Ground-state bootstrap of a ring of quartic oscillators

On the whole of ℝ⁴, with ħ = 1, H = ½(p_x² + p_y² + p_z² + p_w²) + V and
  V = (x⁴ + y⁴ + z⁴ + w⁴) + 3[(x − w)² + (z − w)²] + 2[(x² − y²)² + (y² − z²)²].
Bound the ground energy E₀ on both sides.

Bounds, including derived ones, are rounded outwards (lower ones down, upper ones up). Widths, growth factors and percentages come from the printed numbers.

Expanded, V = 3x⁴ − 4x²y² + 5y⁴ − 4y²z² + 3z⁴ + w⁴ + 3x² − 6xw + 3z² − 6zw + 6w². The ground state is invariant under y → −y, (x, z, w) → (−x, −z, −w) and (x, z) → (z, x). The partial derivatives of V are
  V_x = 12x³ − 8xy² + 6x − 6w
  V_y = −8x²y + 20y³ − 8yz²
  V_z = −8y²z + 12z³ + 6z − 6w
  V_w = 4w³ − 6x − 6z + 12w
Stationarity, ⟨[H, O]⟩ = 0, gives
  O = xp_x: ⟨p_x²⟩ = 12⟨x⁴⟩ − 8⟨x²y²⟩ + 6⟨x²⟩ − 6⟨xw⟩
  O = yp_y: ⟨p_y²⟩ = −8⟨x²y²⟩ + 20⟨y⁴⟩ − 8⟨y²z²⟩
  O = wp_w: ⟨p_w²⟩ = 4⟨w⁴⟩ − 6⟨xw⟩ − 6⟨zw⟩ + 12⟨w²⟩
  O = xp_w − wp_x: −12⟨x³w⟩ + 8⟨xy²w⟩ + 4⟨xw³⟩ − 6⟨x²⟩ − 6⟨xz⟩ + 6⟨xw⟩ + 6⟨w²⟩ = 0
  O = zp_w − wp_z: 8⟨y²zw⟩ − 12⟨z³w⟩ + 4⟨zw³⟩ − 6⟨xz⟩ − 6⟨z²⟩ + 6⟨zw⟩ + 6⟨w²⟩ = 0
So E₀ = ⟨ε⟩, with ε = 9x⁴ − 12x²y² + 15y⁴ − 12y²z² + 9z⁴ + 3w⁴ + 6x² − 12xw + 6z² − 12zw + 12w².

Every state has ⟨O†O⟩ ≥ 0, and the ground state also has ⟨O†[H, O]⟩ ≥ 0, as O cannot lower its energy. For O = ∂_x + W, with a polynomial W, these are ⟨P⟩ ≥ 0 and ⟨N⟩ ≥ 0, where
  P = xV_x + W² − W_x, N = ½V_xx − 2WV_x + 0.5|∇W|², and likewise in the other variables.

From below:
  O = ∂_x + 2.3x − 0.3z − 1.1w: P₁ = 12x⁴ − 8x²y² + 11.29x² − 1.38xz − 11.06xw + 0.09z² + 0.66zw + 1.21w² − 2.3
  O = ∂_y + 1.5y: P₂ = −8x²y² + 20y⁴ − 8y²z² + 2.25y² − 1.5
  O = ∂_z − 0.3x + 2.3z − 1.1w: P₃ = −8y²z² + 12z⁴ + 0.09x² − 1.38xz + 0.66xw + 11.29z² − 11.06zw + 1.21w² − 2.3
  O = ∂_w − 1.1x − 1.1z + 3.2w: P₄ = 4w⁴ + 1.21x² + 2.42xz − 13.04xw + 1.21z² − 13.04zw + 22.24w² − 3.2
  ε − 0.5P₁ − 0.5P₂ − 0.5P₃ − 0.5P₄ = 3x⁴ − 4x²y² + 5y⁴ − 4y²z² + 3z⁴ + w⁴ − 0.295x² + 0.17xz − 0.28xw − 1.125y² − 0.295z² − 0.28zw − 0.33w² + 4.65
This equals 4.23 + vᵀGv, where the positive pivots of G's Gaussian elimination show that it is a sum of squares:
  v = (w², zw, z², y², xw, xz, x², 1), G = [1, 0, −0.17, 0, 0, −0.142, −0.17, −0.165; 0, 0.34, 0, 0, 0.142, −0.2, 0.2, −0.14; −0.17, 0, 3, −2, 0.2, 0, −0.14, −0.1475; 0, 0, −2, 5, 0, 0, −2, −0.5625; 0, 0.142, 0.2, 0, 0.34, −0.2, 0, −0.14; −0.142, −0.2, 0, 0, −0.2, 0.28, 0, 0.085; −0.17, 0.2, −0.14, −2, 0, 0, 3, −0.1475; −0.165, −0.14, −0.1475, −0.5625, −0.14, 0.085, −0.1475, 0.42], pivots ≈ 1.0, 0.34, 3.0, 3.7, 0.26, 0.092, 1.5, 0.035
Hence E₀ ≥ 4.23.

From above:
  O = ∂_x + 4.7x + 0.1w: N₅ = −112.8x⁴ − 2.4x³w + 75.2x²y² + 1.6xy²w − 38.4x² + 55.2xw − 4y² + 1.2w² + 14.05
  O = ∂_y + 5.6y: N₆ = 89.6x²y² − 224y⁴ + 89.6y²z² − 4x² + 30y² − 4z² + 15.68
  O = ∂_z + 4.7z + 0.1w: N₇ = 75.2y²z² + 1.6y²zw − 112.8z⁴ − 2.4z³w − 4y² − 38.4z² + 55.2zw + 1.2w² + 14.05
  O = ∂_w + 0.1x + 0.1z + 4.2w: N₈ = −0.8xw³ − 0.8zw³ − 33.6w⁴ + 1.2x² + 2.4xz + 48xw + 1.2z² + 48zw − 94.8w² + 14.83
  −ε − 0.12N₅ − 0.094N₆ − 0.12N₇ − 0.12N₈ = 4.536x⁴ + 0.288x³w − 5.4464x²y² − 0.192xy²w + 0.096xw³ + 6.056y⁴ − 5.4464y²z² − 0.192y²zw + 4.536z⁴ + 0.288z³w + 0.096zw³ + 1.032w⁴ − 1.16x² − 0.288xz − 0.384xw − 1.86y² − 1.16z² − 0.384zw − 0.912w² − 6.62552
This equals −8.5 + vᵀGv:
  v = (w², zw, z², y², xw, xz, x², 1), G = [1.032, 0.048, −0.19, 0, 0.048, 0.08, −0.19, −0.456; 0.048, 0.38, 0.144, −0.096, −0.08, −0.1, 0.1, −0.192; −0.19, 0.144, 4.536, −2.7232, 0.1, 0, −0.2, −0.58; 0, −0.096, −2.7232, 6.056, −0.096, 0, −2.7232, −0.93; 0.048, −0.08, 0.1, −0.096, 0.38, −0.1, 0.144, −0.192; 0.08, −0.1, 0, 0, −0.1, 0.4, 0, −0.144; −0.19, 0.1, −0.2, −2.7232, 0.144, 0, 4.536, −0.58; −0.456, −0.192, −0.58, −0.93, −0.192, −0.144, −0.58, 1.87448], pivots ≈ 1.0, 0.38, 4.4, 4.4, 0.36, 0.32, 2.5, 0.12
Hence E₀ ≤ 8.5.

Give weight 1 to x, y, z and w and weight 2 to each momentum. Both conditions, for all O up to a total weight, and stationarity, for products of two such O, form a semidefinite program in the moments. Its least and greatest ⟨H⟩ bound E₀, and its duals are checked exactly. The width between the bounds is relative to the zero-point energy, E₀ − min V ≈ 5.39.

constraints | free moments | lower | upper | width | seconds
⟨V⟩ with position moments only | 19 | 0 | none | — | 0.06
weight 2, without ⟨O†[H, O]⟩ ≥ 0 | 18 | 4.31 | none | — | 0.07
weight 2 (19 operators) | 18 | 4.31 | 8.01 | 0.69 | 0.1
weight 3 (55 operators) | 56 | 5.375 | 5.52 | 0.027 | 0.5
weight 4 (140 operators) | 138 | 5.38763 | 5.3911 | 6.4×10⁻⁴ | 5
weight 5 (316 operators) | 322 | 5.387834 | 5.3878487 | 2.7×10⁻⁶ | 96

Trial states give E₀ ≤ 5.68 (Hartree product) and E₀ ≤ 5.387847 (15 oscillator states a variable). The bootstrap's upper bound passes the first at weight 3.

With constraints left out at weight 3, each bound's distance from the opposite end of the best interval, [5.387834, 5.387847], grows by the factor in brackets:

restriction | lower | upper
momenta appear in no product | 5.361 (×2.1) | 7.36 (×15)
no O above weight 2 mixes variables | 5.297 (×7.1) | 5.70 (×2.4)
⟨O†[H, O]⟩ ≥ 0 only to weight 2, stationarity kept | 4.31 (×84) | 8.01 (×20)
⟨O†O⟩ only to weight 2 | 4.31 (×84) | 7.90 (×19)
no O of weight 3 acts on x or z | 4.87 (×40) | 6.36 (×7.4)

The same constraints bound other means. The further columns are uncertified.

mean of | certified at weight 3 | a loose optimum at weight 2, without ⟨O†[H, O]⟩ ≥ 0 | Hartree product state
x² | [0.175, 0.191] | 0.2949 | 0.16
y² | [0.179, 0.210] | 0.34 | 0.19
w² | [0.169, 0.180] | 0.25 | 0.14
x²y² | [0.034, 0.049] | 0.10 | 0.030
zw | [0.051, 0.064] | 0.14 | 0 within 10⁻⁴
y²w² | [0.031, 0.042] | 0.087 | 0.026
x⁴ | [0.089, 0.101] | 0.08695 | 0.072
p_x² | [1.541, 1.596] | 1.17 | 1.58

The loose optimum has ⟨x⁴⟩/⟨x²⟩² = 1.00, as if |x| took a single value, while the true ratio is in [2.43, 3.30]. The variance of y is at least 0.179, so the dipole sum rule makes its polarizability at least 4 × 0.179² ≥ 0.128. A Gaussian with variances 0.16, 0.18, 0.16 and 0.14 gives E₀ ≤ 5.726, above the best upper bound by 6.3% of the zero-point energy.